LiH³⁺ at a bond length of 1, lowest π state: bounding the mean of (2z² − x² − y²)/2 from both sides by a moment bootstrap

An electron moves around two fixed nuclei on the z axis: A, of charge 3, at z = −0.5, and B, of charge 1, at z = 0.5. Its distances are a from A and b from B. E is the lowest level with angular momentum 1 about the z axis. In atomic units, without the constant Coulomb energy between A and B,
  H = −∇²/2 + V, with V = −3/a − 1/b.
Take it as known from a trial state that E ≤ −1.78641. The trial state's other means are not bounds, however. The task is to bound the mean of (2z² − x² − y²)/2 in the exact state, without a basis set.

Use the prolate spheroidal coordinates λ = a + b and μ = a − b, and let p = λ² − μ², so that λ ≥ 1, −1 ≤ μ ≤ 1 and V = 4μ/p − 8λ/p. The lowest state is unique and has no nodes beyond those that its symmetry forces, so it is χ times a function of λ and μ, where χ = x + iy. As ∇²χ = 0, ∇²(χf) = χΔf, where Δf = ∇²f + 2∇χ·∇f/χ. Then
  |∇λ|² = 4(λ² − 1)/p, |∇μ|² = 4(1 − μ²)/p, ∇λ·∇μ = 0, Δλ = 16λ/p, Δμ = −16μ/p.
The quantity to bound is the mean of O = 1/8 − λ²/8 − μ²/8 + 3λ²μ²/8. In the trial state, which comes from a large variational calculation, this mean is about −0.336 (computed).

Let ψ be the lowest state, ⟨X⟩ the mean of X with weight |ψ|², and g = ∇ ln(ψ/χ). For any function f, ⟨f(H − E)⟩ = 0, which after integrating by parts reads
  ⟨f|g|²/2 + f(V − E) − Δf/4⟩ = 0.
For any vector field Y, integrating by parts gives
  ⟨Y·g + div Y/2⟩ = 0,
where div includes the weight |χ|², so that div(h∇v) = ∇h·∇v + hΔv. Here Y and ∇f must stay bounded near the charges, have no jumps, and grow at most like a power, so that no boundary term is left. The bootstrap keeps a few of these identities, forgets that they come from a wave function, and allows any probability distribution of the configuration and of g that satisfies them. The bound is the most extreme mean of any allowed distribution. An identity that this distribution already satisfies can't improve it alone. One that it violates may not either, if other distributions tie with it. To prove a bound, add the identities with multipliers, so that f and Y become sums. Completing the square in g gives
  ⟨f(V − E) − Δf/4 + div Y/2 − |Y|²/(2f)⟩ ≤ 0, provided that f ≥ 0.
As f ≥ 0, this stays true with E raised to −1.78641. Call the function in these brackets U. Then if O + U ≥ C everywhere, ⟨O⟩ ≥ C, and if O − U ≤ C everywhere, ⟨O⟩ ≤ C. “Proved” means that this was verified rigorously for all configurations by Bernstein subdivision. Proved bounds are rounded outwards. Limits are for ε → 0⁺, and a vanishing probability can still add to a mean that is large there. The distributions are rounded, so they meet even the kept identities only to within about 3% of their terms.

Each round scans a list of 27 simple identities (26 for the upper bound) for single additions, taking each f with its matching Y. It also looks for groups, by adding all the identities up to some degree and, if they gain, dropping the least useful in turn. It sets aside additions that gain too little, are numerically doubtful, or would bring more than 6 new identities or 14 in all. Of the rest it keeps the one with the largest estimate of ln(old gap/new gap)/(n + 1), even if another has a better bound. Here n is the number of identities added, and the gap is to the trial state's mean of O. Any other additions shown are picked afterwards, and only if their bounds are worse and don't nearly tie. The tests on the distributions also come afterwards, and play no part in the choice.

First the lower bound. Start with (1) and (2):
  (1) f = 1: ⟨|g|²⟩/2 + 4⟨μ/p⟩ − 8⟨λ/p⟩ − E = 0.
  (2) Y = ∇λ: ⟨∇λ·g⟩ + 8⟨λ/p⟩ = 0.
No bound is found with these alone, so the search first adds (3) and (4):
  (3) f = λ³: ⟨λ³|g|²⟩/2 + 6⟨λ/p⟩ − 18⟨λ³/p⟩ − 8⟨λ⁴/p⟩ + 4⟨λ³μ/p⟩ − E⟨λ³⟩ = 0.
  (4) Y = λ³∇λ: ⟨λ³∇λ·g⟩ + 14⟨λ⁴/p⟩ − 6⟨λ²/p⟩ = 0.
With f = 0.043λ³ − 0.04 and Y = (0.04 + 0.04λ³)∇λ, ⟨O⟩ ≥ −1.4 is proved.

Round 1. Some of the candidate identities:
  (5) Y = μ∇μ: ⟨μ∇μ·g⟩ + 2⟨1/p⟩ − 10⟨μ²/p⟩ = 0.
  (6) Y = λ²∇λ: ⟨λ²∇λ·g⟩ + 12⟨λ³/p⟩ − 4⟨λ/p⟩ = 0.
  (7) f = λ²: ⟨λ²|g|²⟩/2 + 2⟨1/p⟩ − 10⟨λ²/p⟩ − 8⟨λ³/p⟩ + 4⟨λ²μ/p⟩ − E⟨λ²⟩ = 0.
  (8) Y = ∇μ: ⟨∇μ·g⟩ − 8⟨μ/p⟩ = 0.
  (9) Y = μ²∇μ: ⟨μ²∇μ·g⟩ + 4⟨μ/p⟩ − 12⟨μ³/p⟩ = 0.
  (10) f = μ²: ⟨μ²|g|²⟩/2 − 2⟨1/p⟩ + 10⟨μ²/p⟩ − 8⟨λμ²/p⟩ + 4⟨μ³/p⟩ − E⟨μ²⟩ = 0.
Adding identities to those kept so far would give (computed):
  (5): ⟨O⟩ ≥ −1.26
  (6): no gain (meaning under about 1% of what is left to gain)
  (6) and (7): ⟨O⟩ ≥ −1.33
  (8): ⟨O⟩ ≥ −1.36
  (5), (8), (9) and (10): ⟨O⟩ ≥ −0.78
Keep (5), (8), (9) and (10). Leaving one of them out would give, for example (computed):
  (5), (8) and (9) alone: ⟨O⟩ ≥ −1.12
  (5), (8) and (10) alone: ⟨O⟩ ≥ −0.97
With f = 8.73 − 1.8μ² + 0.0224λ³ and Y = (7.5 + 0.02λ³)∇λ + (4.4 − 1.7μ − 0.8μ²)∇μ, ⟨O⟩ ≥ −0.8 is proved.
The allowed distribution with the smallest ⟨O⟩ is about this one (computed), which no wave function has:
  probability 0.688 at λ = 2.37, μ = −0.17 (1.1 from A), with g = −0.865∇λ − 0.52∇μ
  probability 0.16 at λ = 5.7, μ = 0 (in the midplane), with g = −0.87∇λ − 0.342∇μ
  probability 0.11 at λ = 2.46, μ = −1 (on the axis, 0.73 from A), with g = −1.07∇λ − 0.73∇μ
  probability 0.042 at λ = 2.2, μ = 1 (on the axis, 0.60 from B), with g = −1.08∇λ − 0.27∇μ

Round 2. Some of the candidate identities, tested on this distribution with E = −1.78641:
  (11) f = λμ²: ⟨λμ²|g|²⟩/2 − 2⟨λ/p⟩ + 6⟨λμ²/p⟩ − 8⟨λ²μ²/p⟩ + 4⟨λμ³/p⟩ − E⟨λμ²⟩ = 0.
    Here the left side is 0.90 − 0.79 + 0.52 − 1.64 − 0.12 + 0.73 ≈ −0.40.
  (12) Y = λμ²∇λ: ⟨λμ²∇λ·g⟩ + 10⟨λ²μ²/p⟩ − 2⟨μ²/p⟩ = 0.
    Here the left side is −1.69 + 2.05 − 0.07 ≈ 0.29.
  (13) f = λ: ⟨λ|g|²⟩/2 − 4⟨λ/p⟩ − 8⟨λ²/p⟩ + 4⟨λμ/p⟩ − E⟨λ⟩ = 0.
    Here the left side is 4.35 − 1.59 − 8.29 − 0.32 + 5.19 ≈ −0.66.
  (14) Y = λ∇λ: ⟨λ∇λ·g⟩ + 10⟨λ²/p⟩ − 2⟨1/p⟩ = 0.
    Here the left side is −9.3 + 10.4 − 0.3 ≈ 0.8.
  (15) f = λμ: ⟨λμ|g|²⟩/2 + 4⟨λμ²/p⟩ − 8⟨λ²μ/p⟩ − E⟨λμ⟩ = 0.
    Here the left side is −0.77 + 0.34 + 1.57 − 0.81 ≈ 0.33.
  (16) Y = λμ∇λ: ⟨λμ∇λ·g⟩ + 10⟨λ²μ/p⟩ − 2⟨μ/p⟩ = 0.
    Here the left side is 1.55 − 1.96 + 0.06 ≈ −0.35.
  (17) f = μ: ⟨μ|g|²⟩/2 + 4⟨μ/p⟩ − 8⟨λμ/p⟩ + 4⟨μ²/p⟩ − E⟨μ⟩ = 0.
    Here the left side is −0.310 − 0.127 + 0.633 + 0.145 − 0.330 ≈ 0.011.
  (18) Y = μ∇λ: ⟨μ∇λ·g⟩ + 8⟨λμ/p⟩ = 0.
    Here the left side is 0.624 − 0.633 ≈ −0.009.
Adding identities to those kept so far would give (computed):
  (11) and (12): ⟨O⟩ ≥ −0.55
  (13) and (14): ⟨O⟩ ≥ −0.65
  (15) and (16): ⟨O⟩ ≥ −0.75
  (17) and (18): no gain
Keep (11) and (12). Leaving one of them out would give, for example (computed):
  (12) alone: ⟨O⟩ ≥ −0.69
  (11) alone: ⟨O⟩ ≥ −0.59
With f = 9.293 + 0.76μ² + 0.02963λ³ − 1.4λμ² and Y = (8.21 + 0.028λ³ − 0.7λμ²)∇λ + (4.7 − 2μ − 1.2μ²)∇μ, ⟨O⟩ ≥ −0.56 is proved.
The allowed distribution with the smallest ⟨O⟩ is about this one (computed), which no wave function has:
  probability 0.582 at λ = 2.74, μ = −0.38 (1.2 from A), with g = −0.9∇λ − 0.559∇μ
  probability 0.2 at λ = 1.83, μ = 0.08 (0.88 from B), with g = −0.885∇λ − 0.479∇μ
  probability 0.12 at λ = 5.8, μ = −0.1 (2.9 from A), with g = −0.909∇λ − 0.326∇μ
  probability 0.09 at λ = 3.3, μ = 1 (on the axis, 1.2 from B), with g = −1.06∇λ − 0.23∇μ
  probability 0.008 at λ = 1.2, μ = −1 (on the axis, 0.10 from A), with g = −0.881∇λ − 0.653∇μ

Round 3. Some of the candidate identities, tested on this distribution with E = −1.78641:
  (16) as above.
    Here the left side is 0.88 − 1.49 + 0.07 ≈ −0.54.
  (19) Y = μ²∇λ: ⟨μ²∇λ·g⟩ + 8⟨λμ²/p⟩ = 0.
    Here the left side is −0.685 + 0.672 ≈ −0.013.
  (20) Y = λμ∇μ: ⟨λμ∇μ·g⟩ + 2⟨λ/p⟩ − 10⟨λμ²/p⟩ = 0.
    Here the left side is 0.143 + 0.797 − 0.840 ≈ 0.100.
  (14) as above.
    Here the left side is −9.7 + 10.4 − 0.3 ≈ 0.4.
Adding identities to those kept so far would give (computed):
  (16): ⟨O⟩ ≥ −0.528
  (19) and (20): ⟨O⟩ ≥ −0.462
  (19): ⟨O⟩ ≥ −0.538
  (20): ⟨O⟩ ≥ −0.506
  (14): ⟨O⟩ ≥ −0.514
Keep (19) and (20). With f = 12.174 + 0.61μ² + 0.0313λ³ − 1.1λμ² and Y = (10.99 − 1.4μ² + 0.0295λ³ − 0.09λμ²)∇λ + (6.2 − 4.44μ + 1.2λμ − μ²)∇μ, ⟨O⟩ ≥ −0.467 is proved.
One more round was tried, but did not end in a better proved bound.

Now the upper bound. Start with (1) and (2).
No bound is found with these alone, so the search first adds (6) and (7).
With f = 0.3λ² − 0.2 and Y = (0.3 + 0.2λ²)∇λ, ⟨O⟩ ≤ 4.8 is proved.

Round 1. Some of the candidate identities:
  (21) Y = λ∇μ: ⟨λ∇μ·g⟩ − 8⟨λμ/p⟩ = 0.
Adding identities to those kept so far would give (computed):
  (21): ⟨O⟩ ≤ 3.8
  (8): ⟨O⟩ ≤ 4.5
  (20): ⟨O⟩ ≤ 2.5
  (5): ⟨O⟩ ≤ 3.5
  (18): no gain
Keep (20). With f = 0.2 + 0.31λ² and Y = (1 + 0.2λ²)∇λ − 1.5λμ∇μ, ⟨O⟩ ≤ 2.6 is proved.

Round 2. Adding identities to those kept so far would give (computed):
  (17) and (18): ⟨O⟩ ≤ 1.85
  (18): ⟨O⟩ ≤ 2.24
  (8): ⟨O⟩ ≤ 1.77
Keep (8). With f = 16.7 + 0.16λ² and Y = (16 + 0.04λ²)∇λ + (9 − 1.7λμ)∇μ, ⟨O⟩ ≤ 1.9 is proved.
The allowed distribution with the largest ⟨O⟩ is about this one (computed), which no wave function has:
  probability 0.75 at λ = 2.36, μ = −0.32 (1.0 from A), with g = −0.922∇λ − 0.585∇μ
  probability 0.25 at λ = 5.3, μ = −1 (on the axis, 2.2 from A), with g = −0.808∇λ − 0.85∇μ
  probability 0.034ε at λ = 1 + ε, μ = 1 (at B), with g = −0.951∇λ − 0.433∇μ

Round 3. Some of the candidate identities, tested on this distribution with E = −1.78641:
  (18) as above.
    Here the left side is 1.55 − 1.08 ≈ 0.47.
  (5) as above.
    Here the left side is 0.092 + 0.327 − 0.403 ≈ 0.016.
  (13) as above.
    Here the left side is 4.44 − 1.56 − 8.32 − 0.54 + 5.53 ≈ −0.45.
  (9) as above.
    Here the left side is −0.030 − 0.145 − 0.039 ≈ −0.214.
  (19) as above.
    Here the left side is −1.04 + 0.79 ≈ −0.25.
Adding identities to those kept so far would give (computed):
  (18): ⟨O⟩ ≤ 1.66
  (5): no gain
  (5), (9), (13) and (19): ⟨O⟩ ≤ 0.33
Keep (5), (9), (13) and (19). Leaving one of them out would give, for example (computed):
  (5), (9) and (13) alone: ⟨O⟩ ≤ 1.36
  (5), (13) and (19) alone: ⟨O⟩ ≤ 0.66
With f = 68.63 − 2.7λ + 0.682λ² and Y = (59.2 + 0.4λ² − 5.5μ²)∇λ + (35 − 16μ + 2.24λμ − 2μ²)∇μ, ⟨O⟩ ≤ 0.35 is proved.
The allowed distribution with the largest ⟨O⟩ is about this one (computed), which no wave function has:
  probability 0.596 at λ = 3.14, μ = 0.05 (1.5 from B), with g = −0.944∇λ − 0.517∇μ
  probability 0.22 at λ = 1.67, μ = −0.36 (0.66 from A), with g = −0.903∇λ − 0.593∇μ
  probability 0.11 at λ = 5.9, μ = −1 (on the axis, 2.5 from A), with g = −0.885∇λ − 0.468∇μ
  probability 0.046 at λ = 1.95, μ = −1 (on the axis, 0.48 from A), with g = −0.837∇λ − 0.677∇μ
  probability 0.028 at λ = 2, μ = 1 (on the axis, 0.50 from B), with g = −0.838∇λ − 0.326∇μ

Round 4. Some of the candidate identities, tested on this distribution with E = −1.78641:
  (17) as above.
    Here the left side is −0.253 − 0.148 + 0.582 + 0.159 − 0.317 ≈ 0.023.
  (18) as above.
    Here the left side is 0.541 − 0.582 ≈ −0.041.
  (12) as above.
    Here the left side is −2.92 + 2.44 − 0.08 ≈ −0.56.
Adding identities to those kept so far would give (computed):
  (17) and (18): ⟨O⟩ ≤ 0.28
  (12): ⟨O⟩ ≤ −0.13
Keep (12). With f = 35.99 − 1.5λ + 0.242λ² and Y = (30.25 + 0.13λ² + μ² − 1.15λμ²)∇λ + (18 − 3.3μ − 1.37λμ − 1.1μ²)∇μ, ⟨O⟩ ≤ −0.11 is proved.

Together, −0.467 ≤ ⟨O⟩ ≤ −0.11.